Exactly solvable pieces for the spin-1/2 Heisenberg model on the Union Jack lattice, J = (1, 1/2)

Spins 1/2 sit on the infinite Union Jack lattice (the dual of the tiling 4.8²). Its 2D cell has two sites (A, B), and A(1,0) is A shifted by (1,0) cells. Each cell's six bonds form two symmetry classes:
class 1, J₁ = 1: A–A(1,0), A–A(0,1) (making a connected net)
class 2, J₂ = 1/2: A–B, A–B(1,0), A–B(0,−1), A–B(1,−1) (making a connected net)
H = Σ J Sᵢ·Sⱼ counts each bond once, with ħ = 1. Bound the ground-state energy per site, e.

Decimal bounds are rounded outwards (lower ones down, upper ones up). Gaps and percentages come from the printed numbers.

Let cₖ be the mean of ⟨S·S⟩ over class k. The classes have 1 and 2 bonds per site, so e = c₁ + c₂. An operator inequality on a small piece, averaged over its symmetry copies, constrains c₁ and c₂ in any state. Minimizing e under such constraints gives a lower bound. A piece's sites are numbered as listed, and a sum of spins shares its letter with its quantum number.

Single bonds allow −3/4 ≤ c₁, c₂ ≤ 1/4, so e ≥ −3/2, with the optimum c = (−3/4, −3/4).

Stars.
(a) On the eight-arm star {A, B, A(1,0), A(−1,0), A(0,1), A(0,−1), B(1,0), B(0,−1), B(1,−1)}, K = S₂+…+S₉ and T = S₁+K give S₁·K = (1/2)T(T+1) − (1/2)K(K+1) − 3/8, with minimum −5/2 at (K, T) = (4, 7/2) (next −2 at (3, 5/2), then −3/2 at (2, 3/2)). Its bonds 1–3, 1–4, 1–5, 1–6 (class 1) and 1–2, 1–7, 1–8, 1–9 (class 2) give 4c₁ + 4c₂ ≥ −5/2, which the last optimum's −6 violates.
By (a), e = (1/4)(4c₁ + 4c₂) ≥ −5/8, now at c = (−3/8, −1/4).

Simplices.
(b) On the triangle {A, B, A(0,1)}, T = S₁+S₂+S₃ gives S₁·S₂ + S₁·S₃ + S₂·S₃ = (1/2)T(T+1) − 9/8, with minimum −3/4 at T = 1/2 (next 3/4 at 3/2). Its bonds 1–3 (class 1) and 1–2, 2–3 (class 2) give c₁ + 2c₂ ≥ −3/4, which the last optimum's −7/8 violates.
The new optimum also rests on a piece of an earlier kind.
(c) On the four-arm star {A, A(1,0), A(−1,0), A(0,1), A(0,−1)}, K = S₂+S₃+S₄+S₅ and T = S₁+K give S₁·K = (1/2)T(T+1) − (1/2)K(K+1) − 3/8, with minimum −3/2 at (K, T) = (2, 3/2) (next −1 at (1, 1/2), then 0 at (0, 1/2)). Its four bonds of class 1 give 4c₁ ≥ −3/2, which the last optimum's −3/2 just meets.
By (c) and (b), e = (1/8)(4c₁) + (1/2)(c₁ + 2c₂) ≥ −3/16 − 3/8 = −9/16, now at c = (−3/8, −3/16).

Complete multipartite pieces.
(d) On the square pyramid {B, A, A(−1,1), A(−1,0), A(0,1)}, K = S₂+S₃, L = S₄+S₅ and T = S₁+K+L give S₁·K + S₁·L + K·L = (1/2)T(T+1) − (1/2)L(L+1) − (1/2)K(K+1) − 3/8, with minimum −2 at (K, L, T) = (1, 1, 1/2) (next −1 at (0, 1, 1/2)), up to swapping like groups of sites. Its bonds 2–4, 2–5, 3–4, 3–5 (class 1) and 1–2, 1–3, 1–4, 1–5 (class 2) give 4c₁ + 4c₂ ≥ −2, which the last optimum's −9/4 violates.
By (d), e = (1/4)(4c₁ + 4c₂) ≥ −1/2, now at c = (−1/4, −1/4).

Pieces with weighted inner bonds.
(e) On the four-triangle windmill {A, B, A(−1,0), A(1,0), B(1,−1), A(0,1), B(1,0), A(0,−1), B(0,−1)}, K = S₂+S₃, L = S₄+S₅, M = S₆+S₇, N = S₈+S₉, P = K+L+M+N and T = S₁+P give 2S₁·P + S₈·S₉ + S₆·S₇ + S₄·S₅ + S₂·S₃ = T(T+1) − P(P+1) + (1/2)N(N+1) + (1/2)M(M+1) + (1/2)L(L+1) + (1/2)K(K+1) − 15/4, with minimum −4 at (K, L, M, N, P, T) = (0, 0, 0, 1, 1, 1/2), (0, 0, 1, 1, 2, 3/2), (0, 1, 1, 1, 3, 5/2) and (1, 1, 1, 1, 4, 7/2) (next −3), up to swapping like groups of sites. Its four class-1 and eight class-2 bonds, counted with their weights, give 8c₁ + 12c₂ ≥ −4, which the last optimum's −5 violates.
By (c) and (e), e = (1/12)(4c₁) + (1/12)(8c₁ + 12c₂) ≥ −1/8 − 1/3 = −11/24, now at c = (−3/8, −1/12).

Trial states give upper bounds.
Put the whole cell up, reversing with each step along the first or second axis. Then 2 of 2 and 2 of 4 bonds are antiparallel, so c = (−1/4, 0) and e ≤ −1/4 = −0.25.
On each antiparallel bond, with i up and j down, now apply exp(−2iθ SˣᵢSʸⱼ), and write s = sin θ, u = cos θ. These gates commute, and a partner of spin S shortens a site's mean spin by u^(2S). Summing 2S over a site's partners gives m = 6 (A) and 2 (B). With g = uᵐ⁻¹, a gated bond's ⟨S·S⟩ is multiplied by gᵢgⱼ + s(gᵢ + gⱼ), and any other's by u^(2S) for each partner that its ends don't share:
  c₁ = −(1/4)u¹⁰ − (1/2)su⁵
  c₂ = (1/8)u⁴ − (1/8)u⁶ − (1/8)su − (1/8)su⁵
At s = 0.23, c ≈ (−0.2909, −0.0471) and e ≤ −0.3380.
Or isolate the square {A, A(1,1), A(1,0), A(0,1)}, repeated by (2,0) and (0,2), and leave the other four spins unpolarized. Rotation-averaged ground states make all other bonds vanish. On {A, A(1,1), A(1,0), A(0,1)}, K = S₁+S₂, L = S₃+S₄ and T = K+L give K·L = (1/2)T(T+1) − (1/2)L(L+1) − (1/2)K(K+1), with minimum −2 at (K, L, T) = (1, 1, 0). So e ≤ (−2)/8 = −1/4 = −0.25.

Each row keeps the pieces above it, except in the last column. Gaps run from the exact fractions above to the −0.3380 of the gated state, relative to its magnitude.
pieces added | inequalities kept for these pieces (the strongest for each left side) | e ≥ | gap | e ≥ from these and single bonds
single bonds | 4 | −1.5000 | 344% | −1.5000
stars | 7 | −0.6250 | 85% | −0.6250
simplices | 1 | −0.5625 | 66% | −0.7500
complete multipartite pieces | 4 | −0.5000 | 48% | −0.5000
pieces with weighted inner bonds | 28 | −0.4584 | 36% | −0.4706
The last column also rests on:
  9c₁ + 5c₂ ≥ −4, from weights 3 (1–2, 1–3, 1–4, 1–5) and 1 (3–4, 3–5) on the 5-site piece {A, A(1,0), B, A(−1,0), A(0,1)}
  for simplices, e = (1/2)c₁ + (1/2)(c₁ + 2c₂) ≥ −3/8 − 3/8 = −3/4
  for pieces with weighted inner bonds, e = (1/17)(9c₁ + 5c₂) + (1/17)(8c₁ + 12c₂) ≥ −4/17 − 4/17 = −8/17
Of the inequalities kept in all rows together, 34 aren't printed above, as no bound in the table needs them.

So −0.4584 ≤ e ≤ −0.3380. The gated state leaves slack 0.3364 in (c) and 1.1076 in (e). Multiplied by 1/12 and 1/12, that is 23% and 77% of the gap of 0.1204. With e ≤ −0.3380, single bonds and the lettered inequalities force −0.375 ≤ c₁ ≤ −0.014; −0.324 ≤ c₂ ≤ 0.037.

Varying J₂ alone also uses:
  2c₁ + 8c₂ ≥ −5/2, from weights 2 (1–2, 1–3, 1–4, 1–5) and 1 (2–3, 4–5) on the bow tie {B, A, A(0,1), A(−1,0), A(−1,1)}
The bound is then a broken line:
J₂ | optimal c | e ≥
0 to 3/4 | (−3/8, −1/12) | −3/8 − (1/6)J₂
3/4 to 2 | (−1/20, −3/10) | −1/20 − (3/5)J₂